Five quantum particles joined as a network of 5 bonds: bounds from springs

Five distinguishable particles of mass 1, except that number 2 has mass 2, move in the three-dimensional continuum at zero total momentum. They are bonded along 12, 13, 15, 23, 34, and H = Σpᵢ²/2mᵢ + Σ_bonds v(r), with ħ = 1. Bound the ground-state energy E for v = ln r and v = r⁴.

Bounds are rounded outwards (lower ones down, upper ones up), and the constants in their formulas in the safe direction. Percentages come from the printed numbers.

If the kinetic energy is at least Σap², with each p conjugate to its bond, then E is at least the sum of the lowest levels e(a) of ap² + v. The naive split divides each particle's 1/2m equally among its bonds. Any springs kr²/2 on the bonds give a split that wastes nothing: if their ground state has ⟨r²⟩ = (3/2)D on a bond, then a = kD²/2 and p = Σₗ⟨rₗ·r⟩pₗ/⟨r²⟩ (optimized Hall–Post). In the tables D, a and e are rounded down in turn, and sums count each bond of a row. For k = 1 the normal modes' z = ω² solve (z − 1)(z − 3)(z² − 5z + 3) = 0, and are 0.697, 1, 3, 4.30, so Σω = ΣD ≈ 5.641.
bonds | naive a | D | a
12, 23 | 1/6 + 1/8 = 7/24 | 0.95409 | 0.45514
13 | 1/6 + 1/6 = 1/3 | 1.08434 | 0.58789
15, 34 | 1/6 + 1/2 = 2/3 | 1.32440 | 0.87701

For v = ln r, scaling gives e(a) ≥ 1.04433 + (ln a)/2. The best springs obey k ∝ 1/D, solved by iteration (0.05 s) and rounded.
bond | naive e | e at k = 1 | tuned k | D | a | e
12 (×2) | 0.4282 | 0.6507 | 1 | 0.98063 | 0.48081 | 0.6781
13 | 0.4950 | 0.7787 | 0.84 | 1.16504 | 0.57007 | 0.7633
15 (×2) | 0.8415 | 0.9787 | 0.57 | 1.72586 | 0.84889 | 0.9624
Summing over bonds gives E ≥ 3.0344 (naive), 4.0375 (k = 1) and 4.0443 (tuned k). Parabolas α + 0.461 kr²/2 that touch v lie above it, so envelope theory gives Σα + (3/2)Σω ≤ 0.0852 + 7.3611 × √0.461, and E ≤ 5.0832. A Gaussian with variances sD has ⟨H⟩ ≤ 1.8403/s + 2.5 ln s + 2.4267, so E ≤ 4.1608 at s = 0.736. Write it as exp(−ρ²/4s). Any function of this hyperradius ρ sees at most −0.61344∇² + 5 ln ρ − 3.5714 in 12 dimensions, the operator that reproduces those terms, so E ≤ 4.1270. A sum of 50 Gaussians reaches 4.0740 (7.5 s).
Thus 4.0443 ≤ E ≤ 4.0740. Relative to ⟨T⟩ = 2.5, the three splits fall short by 42%, 1.5% and 1.2%, and the envelope misses by 40%. Tuning the springs closes 19% of the gap left at k = 1.

For v = r⁴, scaling gives e(a) ≥ 3.79967 a^(2/3). The best springs obey k ∝ D, solved by iteration (0.03 s) and rounded.
bond | naive e | e at k = 1 | tuned k | D | a | e
12 (×2) | 1.671 | 2.24823 | 0.79 | 1.05730 | 0.44156 | 2.20329
13 | 1.826 | 2.66651 | 0.88 | 1.16878 | 0.60106 | 2.70618
15 (×2) | 2.899 | 3.48135 | 1 | 1.33209 | 0.88723 | 3.50835
Summing over bonds gives E ≥ 10.966 (naive), 14.12567 (k = 1) and 14.12946 (tuned k). Parabolas α + 4 kr²/2 that touch v lie below it, so envelope theory gives Σα + (3/2)Σω ≥ −4.023 + 8.044 × √4, and E ≥ 12.065. A Gaussian with variances sD has ⟨H⟩ ≤ 2.0113/s + 107.27 s², so E ≤ 14.308 at s = 0.211. Functions of its hyperradius see at most −0.67044∇² + 0.63852 ρ⁴ in 12 dimensions, so E ≤ 14.242. A sum of 50 Gaussians reaches 14.162 (1.6 s).
Thus 14.12946 ≤ E ≤ 14.162. Relative to the best upper bound, the three splits fall short by 23%, 0.26% and 0.23%, and the envelope misses by 15%. Tuning the springs closes 10% of the gap left at k = 1.